The Neumann gap of a pentomino

A · ·
B C D
E · ·

With ∂ψ/∂n = 0 on the boundary of these 5 unit squares, the continuum −∇² has λ₁ = 0. Bound λ₂. Refine the bounds with high-order elements.

Bounds are rounded outwards (lower ones down, upper ones up). Widths come from the printed bounds.

Let m be the mean of ψ on a square. Over adjacent pairs, Σ(m − m′)² ≤ ∫|∇ψ|², and the variance within the squares is at most ∫|∇ψ|²/π². Adding the variances between and within them gives 1/λ₂ ≤ 1/a + 1/π², where a is the gap of the squares' graph Laplacian.

The graph is a tree. Join every pair of squares by its path. By Cauchy–Schwarz, 5/a is at most the largest total length of the paths through one link.

link | smaller side | sizes | each side's summed distances to it | total length
BC | CD | 2, 3 | 1, 2 | 2×3 + 3×1 + 2×2 = 13
CD | D | 1, 4 | 0, 5 | 4 + 5 = 9
AB | A | 1, 4 | 0, 4 | 4 + 4 = 8
BE | E | 1, 4 | 0, 4 | 4 + 4 = 8

So a ≥ 5/13 and λ₂ ≥ 0.370. The Laplacian has the diagonal (1, 3, 2, 1, 1). With 0.518 taken off it, the pivots are 0.482, 0.407, −0.973, 1.51, 0.0046. Only C's is negative, so a > 0.518 and λ₂ ≥ 0.492. From above, try a bilinear ψ with these corner values:

−10 −11   ·   ·
−10  −4  15  23
−10  −4  15  23
−10 −11   ·   ·

Summed from A to E, ∫|∇ψ|² = (160 + 216 + 2166 + 384 + 160)/6 = 1543/3, ∫ψ² = (2824 + 1872 + 2172 + 13188 + 2824)/36 = 5720/9 and ∫ψ = 0. Without its mean, ψ gives λ₂ ≤ 0.810. On triangles of diameter h, Crouzeix–Raviart elements with Liu's correction, and conforming linear ones, give these lower and upper bounds:

h | edges | lower | upper | width/upper | time
1 | 36 | 0.600 | 0.801 | 25% | 20 ms
1/2 | 132 | 0.651 | 0.727 | 10% | 20 ms
1/4 | 504 | 0.672 | 0.701 | 4.1% | 30 ms
1/8 | 1968 | 0.680 | 0.692 | 1.7% | 0.1 s (also bounding λ₃ to λ₆)

The finest mesh also proves λ₃ ≥ ρ = 1.19. For a normalized trial state u of energy Λ < ρ and a field σ with div σ = −Λu and σ·n = 0 on the walls, let η² = ∫|σ − ∇u|². Lehmann–Goerisch gives 1/λ₂ ≤ 1/Λ + ρη²/(Λ²(ρ − Λ)).

degree | triangles | η² | lower | upper Λ | width/upper | time
2 | 20 | 0.0187 | 0.656 | 0.699 | 6.2% | 20 ms
3 | 68, graded | 0.00026 | 0.68526 | 0.68588 | 0.090% | 20 ms
4 | 116, graded | 7.3×10⁻⁶ | 0.685674 | 0.685692 | 0.0026% | 60 ms